A relativistic kinetic energy with a linear-plus-quartic potential on the line

(a) A particle on the line has H = √(p² + M²) + V with M = 0 and V = x⁴/4 + 9|x| (ħ = c = 1). Enclose its lowest energy E₀ among odd states.
(b) As in (a), with V = 9x⁴ + 9|x|.

Bounds are rounded outwards (lower ones down, upper ones up), and Kato's constant is rounded down. Gaps and percentages come from the rounded numbers as printed.

(a) Writing ψ = xf(|x|) makes f a radial function in 3 dimensions, on which |p| acts as it does there. As e^(−t|p|) preserves positivity, Barta's |p| ≥ (|p|φ)/φ holds for φ > 0. On the Poisson kernel b(b² + x²)^(−2), and on its integral over b, |p| acts as −∂/∂b. Take x > 0, since all terms are even.

Kato's inequality has the constant 2/π > 5/8 here, so |p| ≥ (5/8)/x. With U = V + (5/8)/x,
  x(U − 14/3) = x⁵/4 + 9x² − 14x/3 + 5/8 = (392/45)(x − 15/56)² + x⁵/4 + 13x²/45 ≥ 0
so E₀ ≥ 14/3 > 4.66.

φ = (1/9 + x²)^(−1) gives |p| ≥ (2/3)/(1/9 + x²). With U = V + (2/3)/(1/9 + x²),
  (9x² + 1)(U − 6) = 9x⁶/4 + x⁴/4 + 81x³ − 54x² + 9x = 81x(x − 1/3)² + 9x⁶/4 + x⁴/4 ≥ 0
so E₀ ≥ 6.

Upper bound. The state f = e^(−a²x²/2) has ⟨H⟩ = 2a/√π + 15/(16a⁴) + 18/(√π·a). That is least near a = 3.02, and a = 3 gives E₀ ≤ 6/√π + 5/432 + 6/√π = 5/432 + 12/√π < 6.79.

So 6.00 ≤ E₀ ≤ 6.79, a gap of 12% of the height above M + min V (6.71). Numerically (uncertified) E₀ ≈ 6.712. On the same scale the lower bounds 4.66 and 6.00 miss it by 31% and 11%, and the upper by 1.2%.

(b) Kato's inequality has the constant 2/π > 5/8 here, so |p| ≥ (5/8)/x. With U = V + (5/8)/x,
  x(U − 14/3) = 9x⁵ + 9x² − 14x/3 + 5/8 = (392/45)(x − 15/56)² + 9x⁵ + 13x²/45 ≥ 0
so E₀ ≥ 14/3 > 4.66.

φ = (1/9 + x²)^(−1) gives |p| ≥ (2/3)/(1/9 + x²). With U = V + (2/3)/(1/9 + x²),
  (9x² + 1)(U − 6) = 81x⁶ + 9x⁴ + 81x³ − 54x² + 9x = 81x(x − 1/3)² + 81x⁶ + 9x⁴ ≥ 0
so E₀ ≥ 6.

φ = (121/625 + x²)^(−2) gives |p| ≥ (33/25 − 25x²/11)/(121/625 + x²). With U = V + (33/25 − 25x²/11)/(121/625 + x²),
  (625x² + 121)(U − 163/25) = 5625x⁶ + 1089x⁴ + 5625x³ − 60450x²/11 + 1089x + 902/25 = (x − 2/5)²(5625x⁴ + 4500x³ + 3789x² + 31735x/4 + 451/2) + 49x³/20 + 10893x²/550 ≥ 0
so E₀ ≥ 163/25 = 6.52.

Upper bound. The state f = e^(−a²x²/2) has ⟨H⟩ = 2a/√π + 135/(4a⁴) + 18/(√π·a). That is least near a = 3.45, and a = 7/2 gives E₀ ≤ 7/√π + 540/2401 + 36/(7√π) < 7.08.

So 6.52 ≤ E₀ ≤ 7.08, a gap of 7.9% of the height above M + min V (7.05). Numerically (uncertified) E₀ ≈ 7.048. On the same scale the lower bounds 4.66, 6.00 and 6.52 miss it by 34%, 15% and 7.5%, and the upper by 0.45%.